Weighted Anderson clusters for the spin-1 Heisenberg J₁–J₃ chain

Each site n ∈ ℤ has a spin Sₙ of length 1 (ħ = 1), and

H = Σₙ [Sₙ·Sₙ₊₁ + 0.25 Sₙ·Sₙ₊₃].

Bound the ground-state energy per site, e, by sharing each coupling among its copies in a finite cluster, equally and then optimally.

Gaps and percentage ranges come from the printed, rounded bounds, and the ranges are rounded outwards (lower ends down, upper ends up).

If the translates of K add up to H, then e is at least K's lowest level. All bounds are verified and rounded outwards. On S₁…S₆, equal shares give

K = (1/5) (S₁·S₂ + S₂·S₃ + S₃·S₄ + S₄·S₅ + S₅·S₆) + (1/12) (S₁·S₄ + S₂·S₅ + S₃·S₆).

The lowest sectors of K begin at −1.7183 for total spin 0 (15 multiplets), −1.604 for 1 (36), −1.349 for 2 (40) and −0.939 for 3 (29). So e ≥ −1.719.

The lowest multiplet has ⟨S₁·S₂⟩ = −1.59, ⟨S₂·S₃⟩ = −1.30, ⟨S₃·S₄⟩ = −1.42, ⟨S₄·S₅⟩ = −1.30 and ⟨S₅·S₆⟩ = −1.59; ⟨S₁·S₄⟩ = −1.21, ⟨S₂·S₅⟩ = −0.93 and ⟨S₃·S₆⟩ = −1.21. To first order, moving part of a positive coupling to a copy with a higher mean raises the level. Optimizing and rounding gives

K = (1/12) S₁·S₂ + 0.25 S₂·S₃ + (1/3) S₃·S₄ + 0.25 S₄·S₅ + (1/12) S₅·S₆ + (1/12) S₁·S₄ + (1/12) S₂·S₅ + (1/12) S₃·S₆.

The lowest sectors of K begin at −1.689 for total spin 0, −1.630 for 1, −1.485 for 2 and −1.178 for 3. So e ≥ −1.689.

Matrix-product states of bond dimension χ give e ≤ −1.510 (χ = 2), −1.553 (χ = 4), −1.580 (χ = 8), −1.583 (χ = 16) and −1.585 (χ = 32 to 48). The table has each cluster's lower bound with equal shares, that level's total spin, and the bound with optimized shares. A gap is the distance to −1.585 as a fraction of |e| ≈ 1.585.

cluster | states | equal shares | total spin | gap | optimized | gap | time
S₁…S₄ | 81 | −1.878 | 0 | 18% | −1.875 | 18% | 0.01 s
S₁…S₅ | 243 | −1.692 | 1 | 6.8% | −1.689 | 6.6% | 0.02 s
S₁…S₆ | 729 | −1.719 | 0 | 8.5% | −1.689 | 6.6% | 0.1 s
S₁…S₇ | 2187 | −1.654 | 1 | 4.4% | −1.636 | 3.2% | 0.3 s
S₁…S₈ | 6561 | −1.670 | 0 | 5.4% | −1.636 | 3.2% | 2 s
S₁…S₉ | 19683 | −1.637 | 1 | 3.3% | −1.617 | 2.0% | 3 s

So −1.617 ≤ e ≤ −1.585. The lower bound comes from the row S₁…S₉, whose shares are listed below. Optimized, S₁…S₇ already beats the −1.637 of nine spins with equal shares. On S₁…S₇ optimizing gains 0.018. With the rest kept equal, reweighting Sₙ·Sₙ₊₁ alone recovers 85% of the unrounded gain; Sₙ·Sₙ₊₃ alone, 9% (separate gains need not add up).

On S₁…S₉, the rounded shares below, listed from left to right, prove e ≥ −1.617. At the optimum, some state of the lowest level gives all copies of a term one mean. The means are uncertified.

term | copies' means at equal shares | new shares | common mean at the optimum | trial state
Sₙ·Sₙ₊₁ | −1.54, −1.33, −1.38, −1.33, −1.33, −1.38, −1.33, −1.54 | 0.03, 0.08, 0.16, 0.23, 0.23, 0.16, 0.08, 0.03 | −1.378 | −1.370
Sₙ·Sₙ₊₃ | −1.04, −0.91, −0.94, −0.94, −0.91, −1.04 | 0.04, 0.04, 0.04, 0.05, 0.04, 0.04 | −0.953 | −0.862

The classical energy is −1.25, so fluctuations deepen it by 26.8 to 29.4%. Linear spin-wave theory gives −1.5531, above [−1.617, −1.585].

With coupling J on Sₙ·Sₙ₊₃, the cluster S₁…S₆ has these rounded best shares. The upper bounds use χ ≤ 16.

J | equal-share bound | shares of Sₙ·Sₙ₊₁ | Sₙ·Sₙ₊₃ | e ≥ | e ≤
0.125 | −1.588 | 0.12, 0.24, 0.28, 0.24, 0.12 | 0.02, 0.085, 0.02 | −1.555 | −1.483
0.375 | −1.865 | 0.05, 0.25, 0.4, 0.25, 0.05 | 0.15, 0.075, 0.15 | −1.839 | −1.696
0.5 | −2.025 | 0.2, 0.3, 0.2, 0.2, 0.1 | 0.1, 0.3, 0.1 | −2 | −1.818
0.75 | −2.372 | 1/6, 1/3, 1/3, 1/6, 0 | 0.25, 0.25, 0.25 | −2.351 | −2.081